Ising dimerized zigzag chain, with J₁, J₂, J₃, J₄ and h

Each cell of an infinite dimerized zigzag chain has spins a and b, each ±1. A prime marks a spin of the previous cell. The energy is the sum over cells of w = J₁ab + J₂ab′ + J₃(aa′ + bb′) + J₄(abb′ + aa′b′) − h(a + b). Bound the least energy per cell, E₀, over all sequences, for (J₁, J₂, J₃, J₄, h) = (−3, −3, 2, 1, 1), (2, 1, 2, 1, 1) and (−1, 1, 1, −2, 1).

Write a cell (a, b) as U = ++, X = +−, Y = −+ or D = −−. A sequence is a walk v → v′ on 4 states, the last cell, and w(x) is the cost of appending x. For any function u, u(v′) − u(v) telescopes, so E₀ ≥ min [w + u(v′) − u(v)] over all steps. Any cycle's mean cost is an upper bound, and the best u reaches the minimum mean cycle.

For (−3, −3, 2, 1, 1), no step is cheaper than appending U to Y, so E₀ ≥ −3 − 3 − 2 = −8. Howard's policy iteration chooses one step p from each state, at first the cheapest. It keeps the best cycle, reroutes the states that miss it, and solves u(v) = w − (cycle mean) + u(v′) along p. The next round takes the steps of least w + u(v′). The table gives each round's p, after rerouting, and its u.

v | w(U) | w(X) | w(Y) | w(D) | p₁ | u₁ | p₂ | u₂
U | −2 | 0 | 4 | −2 | U | 0 | D | 0
X | −4 | 10 | −2 | −4 | U | −2 | Y | −2
Y | −8 | −6 | 10 | 4 | U | −6 | U | −4
D | −6 | 8 | 0 | −2 | U | −4 | U | −2

Gaps are relative to the full range of the energy per cell, from the minimum to the maximum mean cycle, 14.
Round 1: repeating (U) gives E₀ ≤ −2. A worst step, U → D, gives E₀ ≥ −2 − 4 = −6, a gap of 29%.
Round 2: repeating (DU) gives E₀ ≤ −4. Take u = u₂. Then no excess Δ = w + u(v′) − u(v) + 4 is negative:

v | u | Δ(U) | Δ(X) | Δ(Y) | Δ(D)
U | 0 | 2 | 2 | 4 | 0
X | −2 | 2 | 14 | 0 | 0
Y | −4 | 0 | 0 | 14 | 10
D | −2 | 0 | 12 | 2 | 2

Δ vanishes along D → U → D, which repeats (UD), so E₀ = J₁ − J₂ − 2J₃ = −4. The only other such cycle, (XY), shares no state with it, so there is no residual entropy. Now vary J₄ alone. As E₀ is concave, certificates at the crossings and limits (not shown) prove the whole table.

a ground state | E₀ | range
(U) | 2J₄ − 4 | J₄ ≤ 0
(UD) | −4 | 0 ≤ J₄ ≤ 2
(D) | −2J₄ | J₄ ≥ 2

For (2, 1, 2, 1, 1), no step is cheaper than appending X to Y, so E₀ ≥ −2 + 1 − 4 − 2 = −7.

v | w(U) | w(X) | w(Y) | w(D) | p₁ | u₁
U | 7 | −1 | −5 | −1 | Y | 0
X | −3 | 1 | −3 | 5 | U | 2
Y | 1 | −7 | 1 | 5 | X | 0
D | −5 | −1 | −1 | 7 | U | 0

Round 1: repeating (YXU) gives E₀ ≤ −5. Take u = u₁. Then no excess Δ = w + u(v′) − u(v) + 5 is negative:

v | u | Δ(U) | Δ(X) | Δ(Y) | Δ(D)
U | 0 | 12 | 6 | 0 | 4
X | 2 | 0 | 6 | 0 | 8
Y | 0 | 6 | 0 | 6 | 10
D | 0 | 0 | 6 | 4 | 12

Δ vanishes along Y → X → Y, which repeats (XY), so E₀ = J₂ − J₁ − 2J₃ = −5. Other cycles, such as (UYX), have no excess either. In all, 4 steps on 3 states lie on such cycles. The largest eigenvalue of their adjacency matrix is the root 1.3247 of x³ − x − 1, whose logarithm, 0.281, is the residual entropy per cell. Now vary h ≥ 0 alone.

a ground state | E₀ | range
(XY) | −5 | 0 ≤ h ≤ 1
(UYX) | (−13 − 2h)/3 | 1 ≤ h ≤ 10
(U) | 9 − 2h | h ≥ 10

For (−1, 1, 1, −2, 1), no step is cheaper than appending U to D, so E₀ ≥ −1 − 1 − 2 − 2 = −6.

v | w(U) | w(X) | w(Y) | w(D) | p₁ | u₁
U | −4 | 2 | 4 | −2 | U | 0
X | 0 | 2 | −4 | 2 | Y | −2
Y | −2 | 4 | 2 | −4 | D | −2
D | −6 | −4 | 2 | 8 | U | −2

Round 1: repeating (U) gives E₀ ≤ −4. Take u = u₁. Then no excess Δ = w + u(v′) − u(v) + 4 is negative:

v | u | Δ(U) | Δ(X) | Δ(Y) | Δ(D)
U | 0 | 0 | 4 | 6 | 0
X | −2 | 6 | 6 | 0 | 6
Y | −2 | 4 | 8 | 6 | 0
D | −2 | 0 | 0 | 6 | 12

Δ vanishes along U → U, which repeats (U), so E₀ = J₁ + J₂ + 2J₃ + 2J₄ − 2h = −4. Other cycles, such as (UD) and (XYD), have no excess either. In all, 6 steps on 4 states lie on such cycles. The largest eigenvalue of their adjacency matrix is the root 1.7221 of x⁴ − x³ − x² − x + 1, whose logarithm, 0.544, is the residual entropy per cell. Now vary h ≥ 0 alone.

a ground state | E₀ | range
(XYD) | (2h − 14)/3 | 0 ≤ h ≤ 1
(U) | −2 − 2h | h ≥ 1